Ground state of 6 logarithmic charges on the half-line x > −3 beside 2 fixed charges

6 classical unit charges move on the half-line x > −3, with the pair energy −ln|x − x′|. Each also has the energy U(x) = (1/2)x − ln|x + 3| − ln|x|, from a uniform field, a charge 1 fixed at −3 and a charge 1 fixed at 0. Find the lowest energy E₀, and how many charges lie on each side of 0.

Bounds, including the cost of any other n, are rounded outwards (lower ones down, upper ones up). Gaps come from the printed bounds.

With the order fixed, and the number n of charges left of 0, every term is convex, so the energy lies above its tangent plane and a stationary point is that sector's minimum. Following Stieltjes, let y = Π(x − x_i). The force on x_i from the other mobile charges is y″/(2y′), and must equal U′ = 1/2 − 1/(x + 3) − 1/x. So (x² + 3x)y″ + (−x² + x + 6)y′ vanishes at all 6 zeros of y, and is a multiple of y. The leading power fixes the factor as −6x + λ, with λ still free.

Moving −6xy to the left leaves a tridiagonal eigenvalue problem for λ:
1 ↦ 6x
x ↦ 5x² + x + 6
x² ↦ 4x³ + 4x² + 18x
x³ ↦ 3x⁴ + 9x³ + 36x²
x⁴ ↦ 2x⁵ + 16x⁴ + 60x³
x⁵ ↦ x⁶ + 25x⁵ + 90x⁴
x⁶ ↦ 36x⁶ + 126x⁵
The leading minors of λ minus this matrix, by the three-term recursion, are
λ
λ² − λ − 36
λ³ − 5λ² − 122λ + 144
λ⁴ − 14λ³ − 221λ² + 1386λ + 3888
λ⁵ − 30λ⁴ − 177λ³ + 5822λ² + 3672λ − 88128
λ⁶ − 55λ⁵ + 393λ⁴ + 12767λ³ − 102098λ² − 429408λ + 1503360
λ⁷ − 91λ⁶ + 2247λ⁵ + 2399λ⁴ − 539408λ³ + 2512548λ² + 16499376λ − 43016832

The last has 7 real roots. Each gives a y with a different n, as isolating its zeros in interval arithmetic shows, so every sector is covered. Σx and E use the unrounded zeros.
λ | Σx | zeros | n | E, at least
−13.352 | 49.352 | 0.74, 2.373, 4.865, 8.33, 13.081, 19.963 | 0 | −27.8997
−5.055 | 41.055 | −2.364, 1.369, 3.823, 7.282, 12.031, 18.914 | 1 | −31.5088
2.207 | 33.793 | −2.562, −1.53, 2.71, 6.236, 11.018, 17.922 | 2 | −32.331425
10.073 | 25.927 | −2.67, −1.92, −0.869, 4.862, 9.779, 16.744 | 3 | −30.6744
19.842 | 16.158 | −2.746, −2.174, −1.366, −0.514, 7.887, 15.071 | 4 | −26.2252
31.692 | 4.308 | −2.801, −2.353, −1.711, −0.981, −0.336, 12.49 | 5 | −18.4648
45.593 | −9.593 | −2.841, −2.482, −1.961, −1.344, −0.727, −0.237 | 6 | −6.8260
Each sector attains its E, so −32.331425 ≤ E₀ ≤ −32.331424, with n = 2. Any other n costs at least 0.82 more. For n = 2, y ≈ x⁶ − 33.79x⁵ + 322.1x⁴ − 467.2x³ − 4038x² + 4812x + 13083.

Cluster bounds, for comparison. Averaging over all subsets of m charges, E is 30/(m(m − 1)) times the mean energy of a subset in the weaker field tU, with t = (m − 1)/5. The same equation gives a subset's minimum. The last column is the gap per pair, relative to the unit coupling.
m | t | best positions | minimum | factor | lower bound | gap
2 | 1/5 | −2.23, 12.038 | −2.82508 | 15 | −42.377 | 67%
3 | 2/5 | −2.31, 4.404, 15.068 | −7.51685 | 5 | −37.585 | 35%
4 | 3/5 | −2.342, 2.509, 7.933, 16.842 | −13.92076 | 5/2 | −34.802 | 16%
5 | 4/5 | −2.565, −1.369, 3.87, 9.068, 16.842 | −22.04736 | 3/2 | −33.072 | 4.9%